Weighted cluster bounds for the t–J model on the body-centred cubic lattice at n = 2/5

Spin-½ electrons move on an infinite three-dimensional lattice, and the operators c are projected so that no site is doubly occupied. The bond vectors, in the lattice basis, are (1,0,0), (0,1,0), (0,0,1), (1,1,1). Each site has eight bonds.

  H = Σ_bonds [−t T_ij + J(S_i·S_j − (1/4) n_i n_j)],

with T_ij = Σ_σ (c†_iσ c_jσ + h.c.), n_i = n_i↑ + n_i↓ and S_i the spin at i. Here t = 1 and J = 0.4. There are n = 2/5 electrons per site, and e is the ground-state energy per site. How well do clusters of 2 to 10 sites bound e from below?

Bounds are rounded outwards (lower ones down, upper ones up), and a tiny safety margin can shift even round values. Unless stated otherwise, gaps and percentages come from the printed numbers.

Single bonds. First write H as a sum of two-site operators h.
  4 per cell: h = −T_12 + 0.4 S_1·S_2 − 0.1 n_1 n_2. With N = 0 to 2 electrons the lowest levels are 0, −1 and −0.4.
A bond holds N = 4/5 on average, and the cheapest mixture has N = 0 and 1, with weights 1/5 and 4/5, so e ≥ 4 × [1/5 × (0) + 4/5 × (−1)] = −3.2000.

Upper bounds come from trial states. Uncorrelated sites, filled at random, have energy −0.064. A Fermi sea with one fixed spin direction on each site (a net spin of 0.20 per site) gives e ≤ −1.0168. Separate rods holding 7/12 of the bonds, in matrix-product states of bond dimension 120, give e ≤ −1.0248. A gap is the distance from a lower bound to −1.0248, relative to the energy −0.064 + 1.0248 = 0.9608 gained over the uncorrelated sites.

Anderson's clusters. Averaging a ground state over the lattice's symmetries keeps its energy and gives equivalent terms equal means. So if a cluster operator h has the same total coefficient, for each type of term, as one cell of H − μ Σ n_i, then e − 0.4μ = ⟨h⟩, which is at least the lowest level λ of h over all sectors of particle number and Sᶻ. Each bound has its own best μ, and a cluster's means refer to a mixture of the lowest states of h with the right density. The table gives the lower bound on e when each total is shared equally, and when the shares are optimized. Sites are named by position, so 100 is the site at (1,0,0).
row | sites | shape | bonds | largest sector | equal weights | optimized | gap | seconds
(a) | 000 001 011 | path | 2 | 6 | −2.9141 | −2.8396 | 189% | <0.1
(b) | 000 001 011 111 | 4-ring | 4 | 12 | −2.6213 | −2.6213 | 166% | <0.1
(c) | 000 001 010 111 | star | 3 | 12 | −2.6918 | −2.6061 | 165% | <0.1
(d) | 000 001 010 011 111 | three 4-rings | 6 | 30 | −2.6314 | −2.6061 | 165% | <0.1
(e) | 000 001 011 101 112 | star | 4 | 30 | −2.6577 | −2.5601 | 160% | <0.1
(f) | 000 001 011 101 111 112 | six 4-rings | 8 | 90 | −2.2845 | −2.2668 | 129% | 0.1
(g) | 000 011 101 110 111 222 | star | 5 | 90 | −2.3856 | −2.2985 | 133% | 0.1
(h) | 000 001 010 011 101 111 112 | eight 4-rings | 10 | 210 | −2.2313 | −2.1965 | 122% | 0.3
(i) | 000 011 101 111 121 211 222 | star | 6 | 210 | −2.1860 | −2.1064 | 113% | 0.3
(j) | 000 001 010 011 100 101 110 111 | twelve 4-rings | 13 | 560 | −1.9998 | −1.9749 | 99% | 0.5
(k) | 000 011 101 110 111 112 121 211 | star | 7 | 560 | −2.0308 | −1.9570 | 97% | 1
(l) | 000 001 002 011 012 101 102 111 112 | 15 4-rings | 15 | 1680 | −1.9791 | −1.9043 | 92% | 2
(m) | 000 011 101 110 111 112 121 211 222 | star | 8 | 1680 | −1.9056 | −1.8363 | 84% | 2
(n) | 000 001 002 011 012 101 102 111 112 113 | 18 4-rings | 17 | 4200 | −1.9803 | −1.8682 | 88% | 4
(o) | 000 001 011 101 110 111 112 121 211 222 | six 4-rings, four dangling sites | 12 | 4200 | −2.0528 | −1.8356 | 84% | 6
With equal weights (d), (e), (n) and (o) each lose to some smaller cluster. Optimized, (l) with 9 sites beats every equal-weight row. At equal size, optimized (c) beats (b), (e) beats (d), (i) beats (h), (k) beats (j), (m) beats (l) and (o) beats (n) despite having fewer bonds.

Number the sites as listed, from 1. Row (a) has bonds 12 23. Its optimized weights, at μ = −2.33, round to
  h = −4(T_12 + T_23)/2 + 1.6(S_1·S_2 + S_2·S_3)/2 − 0.4(n_1 n_2 + n_2 n_3)/2 + 0.67(n_1 + n_3)/2 + 1.66 n_2.
With 0, 1, 2, … electrons the lowest levels are about 0.00, −1.907, −1.908, 1.13. The proved minimum gives e ≥ −1.9081 − 2.33 × 0.4 = −2.8401. A separate certificate, not shown, has less rounded coefficients, and its own minimum over all particle numbers gives −2.8396.

Row (e) has bonds 12 23 24 25. Its optimized weights, at μ = −0.5, round to
  h = −4(T_12 + T_23 + T_24 + T_25)/4 + 1.6(S_1·S_2 + S_2·S_3 + S_2·S_4 + S_2·S_5)/4 − 0.4(n_1 n_2 + n_2 n_3 + n_2 n_4 + n_2 n_5)/4 − 0.72(n_1 + n_3 + n_4 + n_5)/4 + 1.22 n_2.
The levels are about 0.00, −1.60, −2.360, −2.352, −2.360, −0.50. The proved minimum gives e ≥ −2.3601 − 0.5 × 0.4 = −2.5601.

Row (f) has bonds 12 15 23 24 26 35 45 56. Its optimized weights, at μ = 0.26, round to
  h = −4(T_12 + T_15 + T_23 + T_24 + T_26 + T_35 + T_45 + T_56)/8 + 1.6(S_1·S_2 + S_1·S_5 + S_2·S_3 + S_2·S_4 + S_2·S_6 + S_3·S_5 + S_4·S_5 + S_5·S_6)/8 − 0.4(n_1 n_2 + n_1 n_5 + n_2 n_3 + n_2 n_4 + n_2 n_6 + n_3 n_5 + n_4 n_5 + n_5 n_6)/8 − 0.57(n_1 + n_3 + n_4 + n_6)/4 + 0.31(n_2 + n_5)/2.
The levels are about 0.00, −1.42, −2.371, −2.354, −2.368, −1.84, −1.26. The proved minimum gives e ≥ −2.3714 + 0.26 × 0.4 = −2.2674. A separate certificate with less rounded coefficients gives −2.2668.

Row (m) has bonds 15 25 35 45 56 57 58 59. In its certificate, at μ = −0.57, h is the sum over rows of the coefficient times the average of the operators.
operators | equal share | mean at equal shares (uncertified) | optimized coefficient, rounded
T_ij, total −4:
  T_15 | 1/8 | 0.44 | −0.5
  T_25, T_35, T_45, T_56, T_57, T_58, T_59 | 7/8 | 0.44 | −3.5
S_i·S_j, total 1.6:
  S_1·S_5 | 1/8 | −0.05 | 0.2
  S_2·S_5, S_3·S_5, S_4·S_5, S_5·S_6, S_5·S_7, S_5·S_8, S_5·S_9 | 7/8 | −0.05 | 1.4
n_i n_j, total −0.4:
  n_1 n_5 | 1/8 | 0.18 | −0.05
  n_2 n_5, n_3 n_5, n_4 n_5, n_5 n_6, n_5 n_7, n_5 n_8, n_5 n_9 | 7/8 | 0.18 | −0.35
n_i, total 0.57:
  n_1 | 1/9 | 0.38 | −0.05
  n_2, n_3, n_4, n_6, n_7, n_8, n_9 | 7/9 | 0.38 | −0.33
  n_5 | 1/9 | 0.54 | 0.95
The levels are about 0.00, −1.05, −1.609, −1.609, −1.610, −1.601, −1.596, −1.579, −1.567, −0.33. The proved minimum gives e ≥ −1.6096 − 0.57 × 0.4 = −1.8376. A separate certificate with less rounded coefficients gives −1.8363. Equal weights let ⟨n_5⟩ exceed ⟨n_2⟩ by 0.16, and the optimum brings both to about 0.40.

Reweighting (m) gains 0.0693, or 7.9% of its gap at equal weights. By the unrounded bounds of separate runs, reweighting only n_i gives over 99% of that gain, only T_ij gives under 1%, only S_i·S_j gives under 1% and only n_i n_j gives under 1%. Reweighting all but n_i gives under 1%, all but T_ij gives over 99%, all but S_i·S_j gives over 99% and all but n_i n_j gives over 99%.

The gap 0.8115 of (m) splits among the terms of H by the difference of their uncertified means:
term | coefficient per site | mean in the bound | in the best trial state | part of the gap
T_ij | −4 | 0.4311 | 0.2354 | 0.783
S_i·S_j | 1.6 | −0.0375 | −0.0167 | 0.033
n_i n_j | −0.4 | 0.1302 | 0.1412 | −0.004

Result: −1.8356 ≤ e ≤ −1.0248, a gap of 84%. The lower bound comes from row (o), by a separate certificate that is not shown.